A donor in a parabolic well and a parallel magnetic field

The confinement has ω_x = 1, and B = 1 lies along z. In effective atomic units and without spin, H = ½(p + A)² + ½x² − 1/r, with A = (0, x, 0). Enclose E, the lowest level with even parity under (x, y) → (−x, −y) and even parity under z → −z, in the 3D continuum.

Bounds, including intermediate ones, are rounded outwards (lower ones down, upper ones up). Gaps and percentages come from the printed numbers.

Expanded, H = H₀ − 1/r with H₀ = ½p² + x² + x p_y. Its normal modes have Ω⁴ − 2Ω² = 0, or Ω = 0 and 1.4142, and motion along z is free. So its spectrum in the sector starts at E₀ ≈ 0.7071.

By the diamagnetic inequality, 0.41(p + A)² − 1/r ≥ −0.5/0.82. The rest of H is at least 0.2304, so E ≥ −0.3794. Giving 0.245p² to the attraction puts its level n = 1 at −0.5/0.49. Then H₀ − 0.245p² has Ω⁴ − 1.02Ω² = 0, or Ω = 0 and 1.00995, so it's at least 0.5049. Together, E ≥ −0.5156. From above, the trial function e^(−λr) with nℓ, m = 1s, 0 has ⟨H⟩ = 0.5λ² − λ + 1/λ², and λ = 1.5 gives E ≤ 0.0695.

To prove E ≥ ε, show that H − ε has no negative eigenvalue. For a share t of the kinetic energy, write H − ε = [t(p² + λ²)/2 − 1/r] + W. The bracket is diagonal in the Sturmians, which are Coulomb functions with the common exponent λ and ⟨1/r⟩ = 1. Its entries are tλn − 1, with n = radial nodes + ℓ + 1, so only the first few are negative. If W ≥ 0, then W ≥ WP(PWP)⁻¹PW for any projector P (Aronszajn), and with P on a few Sturmians that leaves a finite matrix. For one function φ, with w = ⟨s, Wφ⟩ on each Sturmian s, the determinant changes sign, so that one negative eigenvalue is lifted, if ⟨φ, Wφ⟩ + Σw²/(tλn − 1) < 0. Sturmians left out of a table have w = 0.

Take t = 0.45, λ = 1.8 and ε = −0.208. Then H₀ − 0.225p² has Ω⁴ − 1.1Ω² = 0, or Ω = 0 and 1.0488, so it's at least 0.52440. That is at least ε + tλ²/2 = 0.521, so W ≥ 0. For the single Sturmian φ with nℓ, m = 1s, 0,
  Wφ = [0.99/r − 1.412 + x² + x p_y]φ.
The table has each operator's element between s and φ at λ = 1. By scaling, w is their sum with the weights −1.412/1.8 ≈ −0.784444, 1/1.8³ ≈ 0.171468 and 1/1.8 ≈ 0.555556, plus 0.99 for s = φ.
s (nℓ, m) | overlap | x² | x p_y | w | tλn − 1 | w²/(tλn − 1)
1s, 0 | 1 | 1 | 0 | 0.37702 | −0.19 | −0.74813
2s, 0 | −√2/2 | −3√2/2 | 0 | 0.19095 | 0.62 | 0.058810
3s, 0 | 0 | √3 | 0 | 0.29699 | 1.43 | 0.061680
3d, 2 | 0 | 3/2 | 1/2 | 0.53498 | 1.43 | 0.20014
3d, 0 | 0 | −√6/2 | 0 | −0.21000 | 1.43 | 0.030839
3d, −2 | 0 | 3/2 | −1/2 | −0.020576 | 1.43 | 2.96e-4
4s, 0 | 0 | −1/2 | 0 | −0.085734 | 2.24 | 0.00328
4d, 2 | 0 | −√6/4 | 0 | −0.10500 | 2.24 | 0.0049219
4d, 0 | 0 | 1/2 | 0 | 0.085734 | 2.24 | 0.00328
4d, −2 | 0 | −√6/4 | 0 | −0.10500 | 2.24 | 0.0049219
The last column and ⟨φ, Wφ⟩ = 0.37702 add up to −0.0029 < 0. That lifts the bracket's only negative entry, so E ≥ −0.208.

Now P takes all Sturmians with n ≤ N. The upper bound is Rayleigh–Ritz's in the same shells, with its own λ, and both are checked in interval arithmetic.
N | functions | λ | t | lower | upper | gap/binding | seconds, given λ
1 | 1 | 1.9 | 0.41 | −0.213 | 0.07 | 0.34 | 0.03
2 | 2 | 1.7 | 0.48 | −0.190 | 0.02 | 0.25 | 0.03
3 | 6 | 2.1 | 0.335 | −0.163 | −0.104 | 0.070 | 0.04
5 | 19 | 2.5 | 0.24 | −0.147 | −0.1306 | 0.019 | 0.03
7 | 44 | 2.5 | 0.24 | −0.1394 | −0.13548 | 0.0046 | 0.04
10 | 110 | 2.5 | 0.24 | −0.13689 | −0.13631 | 6.9e-4 | 0.08
14 | 280 | 3 | 0.17 | −0.136510 | −0.136470 | 4.7e-5 | 0.4
17 | 489 | 4 | 0.1 | −0.1364815 | −0.1364768 | 5.6e-6 | 1
λ and t are only roughly tuned in each row, so a row can do worse than an earlier bound. With E₀ ≈ 0.70710678, the binding energy obeys 0.8435835 ≤ E₀ − E ≤ 0.8435883, and relative gaps use its lower end. The earlier lower bounds fall short of the best upper one by 29% (diamagnetic inequality), 45% (shared kinetic energy) and 8.5% (one-function projection). For a host like ZnSe (mass 0.16, permittivity 9) the energy unit is 53.8 meV, so this level lies about 45.4 meV below E₀ at 74.3 T.

Perturbation theory from −1/2 adds 1 at first order, and −43/12 (ℓ = 0) and −43/12 (ℓ = 2) at second order. Its total, −6.67, is below the best lower bound by 774% of the binding energy.

Keeping only the lowest angular momenta, at N = 14 and the same λ, with t searched afresh:
max ℓ | its weight in ψ at N = 17 (uncertified) | lower | upper
0 | 0.9432 | −0.25 | 0.01
2 | 0.0513 | −0.161 | −0.115
4 | 0.0048 | −0.1425 | −0.1327
6 | 6.1e-4 | −0.1381 | −0.13575
8 | 9.0e-5 | −0.13687 | −0.13633

The best Ritz function's moments (uncertified), with the first trial's in brackets, are ⟨1/r⟩ ≈ 1.30 (1.50), ⟨x²⟩ ≈ 0.315 (0.444), ⟨y²⟩ ≈ 0.561 (0.444), ⟨z²⟩ ≈ 0.665 (0.444) and ⟨L_z⟩ ≈ 0.0863 (0).

Other levels, bounded the same way:
sector | level | lower | upper | level − E ≥ | ≤
odd m, even in z | 1 | 0.4075 | 0.4150 | 0.5439 | 0.5515

The sector's lowest level of H + gx² is concave in g, and its slope is the mean ⟨x²⟩. So the chords between lower bounds at ±g and E ≤ −0.1364768 enclose that mean.
g | lower at g | lower at −g | mean ≥ | ≤
0.1 | −0.1057927 | −0.1689523 | 0.306 | 0.325
0.01 | −0.1333382 | −0.1396425 | 0.3138 | 0.3166
0.002 | −0.1358514 | −0.1371122 | 0.3127 | 0.3177